Quantum Max Cut on a graph with 7 vertices and 13 edges

On 7 qubits, hᵢⱼ = (1 − SWAPᵢⱼ)/2 projects on a singlet. Bound the top eigenvalue λ of Σ hᵢⱼ over the 13 edges 1–2, 1–5, 2–3, 2–4, 2–7, 3–4, 3–6, 4–5, 4–6, 4–7, 5–6, 5–7, 6–7.

Bounds are rounded outwards (lower ones down, upper ones up). Percentages come from the printed bounds, and the share of λ that the matching achieves is rounded down.

Any state's score bounds λ from below. A maximum cut, {1,3,4,7} | {2,5,6}, misses 3–4, 4–7, 5–6, and scores 10/2 as a product state. Singlets on the matching 2–7, 3–6, 4–5 leave 1/4 on the other edges, and score 3 + 10/4 = 5.5.

From above, a star of d edges has Σh ≤ (d+1)/2, so the positive parts of 2⟨h⟩ − 1 form a fractional matching. Its dual, yᵢ + yⱼ ≥ 1 with y = 1/2 on every vertex, gives λ ≤ (13 + 3.5)/2 = 8.25.

Squares of Hermitian operators are nonnegative, and expand by h² = h and {hᵢⱼ, hᵢₖ} = (hᵢⱼ + hᵢₖ − hⱼₖ)/2.
  (3 − 2(h₁₂ + h₁₅))² = 9 − 6(h₁₂ + h₁₅) − 2h₂₅, weight 14
  (7 − 3(h₁₂ + h₂₃ + h₂₄ + h₂₇))² = 49 − 19.5(h₁₂ + h₂₃ + h₂₄ + h₂₇) − 4.5(h₁₃ + h₁₄ + h₁₇ + h₃₄ + h₃₇ + h₄₇), weight 5
  (5 − 2h₂₃ − 3(h₃₄ + h₃₆))² = 25 − 10h₂₃ − 13.5(h₃₄ + h₃₆) − 3(h₂₄ + h₂₆) − 4.5h₄₆, weight 7
  (5 − 2(h₂₄ + h₃₄ + h₄₅ + h₄₆) − 3h₄₇)² = 25 − 7(h₂₄ + h₃₄ + h₄₅ + h₄₆) − 9h₄₇ − 2(h₂₃ + h₂₅ + h₂₆ + h₃₅ + h₃₆ + h₅₆) − 3(h₂₇ + h₃₇ + h₅₇ + h₆₇), weight 5
  (6 − 3(h₁₅ + h₄₅) − 2(h₅₆ + h₅₇))² = 36 − 16.5(h₁₅ + h₄₅) − 12(h₅₆ + h₅₇) − 4.5h₁₄ − 3(h₁₆ + h₁₇ + h₄₆ + h₄₇) − 2h₆₇, weight 6
  (2 − (h₃₆ + h₄₆ + h₅₆ + h₆₇))² = 4 − 1.5(h₃₆ + h₄₆ + h₅₆ + h₆₇) − 0.5(h₃₄ + h₃₅ + h₃₇ + h₄₅ + h₄₇ + h₅₇), weight 52
  (2 − (h₂₇ + h₄₇ + h₅₇ + h₆₇))² = 4 − 1.5(h₂₇ + h₄₇ + h₅₇ + h₆₇) − 0.5(h₂₄ + h₂₅ + h₂₆ + h₄₅ + h₄₆ + h₅₆), weight 48
  (3 − 2(h₂₃ + h₂₄ + h₃₄))² = 9 − 6(h₂₃ + h₂₄ + h₃₄), weight 1
The weighted sum is ≥ 0, with constant 14×9 + 5×49 + 7×25 + 5×25 + 6×36 + 52×4 + 48×4 + 9 = 1296. Dropping non-edges, each coefficient of −h should reach 184:
  1–2: 14×6 + 5×19.5 = 181.5, short by 2.5
  1–5: 14×6 + 6×16.5 = 183, short by 1
  2–3: 5×19.5 + 7×10 + 5×2 + 6 = 183.5, short by 0.5
  2–4: 5×19.5 + 7×3 + 5×7 + 48×0.5 + 6 = 183.5, short by 0.5
  2–7: 5×19.5 + 5×3 + 48×1.5 = 184.5
  3–4: 5×4.5 + 7×13.5 + 5×7 + 52×0.5 + 6 = 184
  3–6: 7×13.5 + 5×2 + 52×1.5 = 182.5, short by 1.5
  4–5: 5×7 + 6×16.5 + 52×0.5 + 48×0.5 = 184
  4–6: 7×4.5 + 5×7 + 6×3 + 52×1.5 + 48×0.5 = 186.5
  4–7: 5×4.5 + 5×9 + 6×3 + 52×0.5 + 48×1.5 = 183.5, short by 0.5
  5–6: 5×2 + 6×12 + 52×1.5 + 48×0.5 = 184
  5–7: 5×3 + 6×12 + 52×0.5 + 48×1.5 = 185
  6–7: 5×3 + 6×2 + 52×1.5 + 48×1.5 = 177, short by 7
Since h ≤ 1, λ ≤ (1296 + 13.5)/184 < 7.1169.

Diagonalization certifies 6.53961 ≤ λ ≤ 6.53962. Measured from the lower end, the stars are 26% off and these squares 8.8%. At level k of a hierarchy, a semidefinite program finds the best sum of squares of degree-k polynomials in Paulis or swaps:
  Pauli level 1 (21 moments): λ ≤ 8.6400, 32% off
  swap level 1 (126 moments): λ ≤ 6.6853, 2.2% off
  Pauli level 2 (126 moments): λ ≤ 6.6250, 1.3% off
  swap level 2 (231 moments, 2 s): λ ≤ 6.53962, <0.001% off

Uncertified ⟨h⟩ at swap level 1 (in brackets, the top eigenstate): 0.66 (0.63) on 1–2, 0.73 (0.67) on 1–5, 0.46 (0.54) on 2–3, 0.40 (0.59) on 2–4, 0.65 (0.63) on 2–7, 0.50 (0.15) on 3–4, 0.73 (0.80) on 3–6, 0.69 (0.77) on 4–5, 0.19 (0.38) on 4–6, 0.33 (0.04) on 4–7, 0.31 (0.20) on 5–6, 0.34 (0.48) on 5–7, 0.69 (0.65) on 6–7. The relaxation puts 7.771 on the 21 pairs within {1…7}, where a total spin ≥ 1/2 allows (7 − 1)(7 + 3)/8 = 7.5. That constraint alone gives 6.5684, closing 80% of the gap.

Total spin 7/2 scores 0. For each lower total spin S, the top eigenvalue, and its bound from swap level 1 with ⟨hS²⟩ = S(S+1)⟨h⟩ imposed:
  S = 5/2, irrep [6,1], dimension 7 − 1 = 6: 3.135; bound 3.135
  S = 3/2, irrep [5,2], dimension 21 − 7 = 14: 5.240; bound 5.292
  S = 1/2, irrep [4,3], dimension 35 − 21 = 14: 6.540; bound 6.565
Only S = 1/2 has a bound reaching λ.

By the printed squares alone, the matching achieves 5.5/7.1169 ≥ 77.2% of λ.